Is there a gap in a chain of 4 species with biased exchange?

Each site of an infinite chain has the states |0⟩, |1⟩, |2⟩, |3⟩, and H = Σhᵢ, where hᵢ acts on 2 consecutive sites as 3P₁ + P₂ + 3P₃ + P₄ + 3P₅ + 2P₆ + P₇, with orthogonal projectors on
P₁: 2|01⟩ − 3|10⟩
P₂: |02⟩ − 2|20⟩
P₃: 3|03⟩ − |30⟩
P₄: |12⟩ − 2|21⟩
P₅: 3|13⟩ − |31⟩
P₆: |23⟩ − 2|32⟩
P₇: |33⟩
Bound Δ, the infimum of the positive spectrum over all finite defects and domain walls between zero-energy states.

All bounds are rounded outwards (lower ones down, upper ones up).

The moves conserve the counts N(1), N(2) and N(3). Up to period 3, the repeating patterns on which no term acts are 0, 1 and 2.

Upper bounds. H maps a finite defect in such patterns only to other shapes and positions of it, and any positive level among these is at least Δ (z is the Bloch phase per step, tried at ±1). A search of hundreds of defects for low levels gave these examples:
- …000 3 000… only hops, in steps of 1. On it 10H = 30 − 9z − 9z⁻¹. At z = 1 this is 6/5.
- …000 1 000… only hops, in steps of 1. On it 13H = 39 − 18z − 18z⁻¹. At z = 1 this is 3/13.
- …000 2 000… only hops, in steps of 1. On it 5H = 5 − 2z − 2z⁻¹. At z = 1 this is 1/5.
- …222 003 222… reaches more than 1000 shapes. Keeping 3, 10, 40, 200, 1000 of them, always adding the narrowest neighbour (widths up to 3, 5, 7, 14, 28), and minimizing ⟨H²⟩/⟨H⟩, which ignores zero modes, gives Δ ≤ 1.83, 0.625, 0.226, 0.0808, 0.0808, the last at z = 1.

On 3 sites, h₁+h₂ splits the strings on which it acts into connected classes. Those with the lowest nonzero levels are:
002 020 200 (and 3 more with this spectrum): [[1,−2,0], [−2,5,−2], [0,−2,4]]/5, eigenvalues 0, 3/5, 7/5
012 021 102 120 201 210: [[73,−26,−90,0,0,0], [−26,65,0,0,−26,0], [−90,0,148,−26,0,0], [0,0,−26,65,0,−26], [0,−26,0,0,112,−90], [0,0,0,−26,−90,187]]/65, characteristic polynomial x(5x − 3)(5x − 7)(25x³ − 200x² + 471x − 276), eigenvalues 0, 3/5, 0.876, 7/5, 3.26, …
023 032 203 230 302 320 (and 1 more with this spectrum): [[6,−8,−4,0,0,0], [−8,43,0,0,−9,0], [−4,0,35,−9,0,0], [0,0,−9,7,0,−8], [0,−9,0,0,5,−4], [0,0,0,−8,−4,24]]/10, characteristic polynomial x(25x² − 75x + 21)(50x³ − 450x² + 1107x − 447), eigenvalues 0, (15 − √141)/10, 0.500, (15 + √141)/10, 3.84, …
033 303 330 (and 1 more with this spectrum): [[37,−9,0], [−9,30,−9], [0,−9,13]]/10, characteristic polynomial 100x³ − 800x² + 1819x − 1038, eigenvalues 0.863, 2.73, 4.41
223 232 322: [[2,−4,0], [−4,10,−4], [0,−4,8]]/5, eigenvalues 0, 6/5, 14/5
233 323 332: [[7,−4,0], [−4,10,−4], [0,−4,13]]/5, characteristic polynomial (x − 2)(25x² − 100x + 59), eigenvalues (10 − √41)/5, 2, (10 + √41)/5

Lower bounds. Let εₘ be the least nonzero level of m consecutive terms with open ends. Terms more than 1 apart commute, so their products are ≥ 0, and ‖h‖ ≤ 3. Squaring the block and adding its translates, as Knabe did, then gives Δ ≥ (mεₘ − 3)/(m − 1), which no length below makes positive. A semidefinite program also looks for a γ for which H² − γH splits into positive m-term pieces and positive distant products, so Δ ≥ γ.
m | largest matrix | εₘ ≥ | in the class of | unknowns in the program | γ | seconds
2 | 6 | 0.3125 | 023 | 7 | fails (≈ −0.91) | 0.03
3 | 24 | 0.1564 | 0223 | 106 | fails (≈ −0.17) | 0.09
4 | 60 | 0.0918 | 02223 | 1297 | fails (≈ −0.049) | 1
5 | 180 | 0.0397 | 002223 | – | not run | 0.2

So Δ ≤ 0.0808, and none of these lower bounds is positive.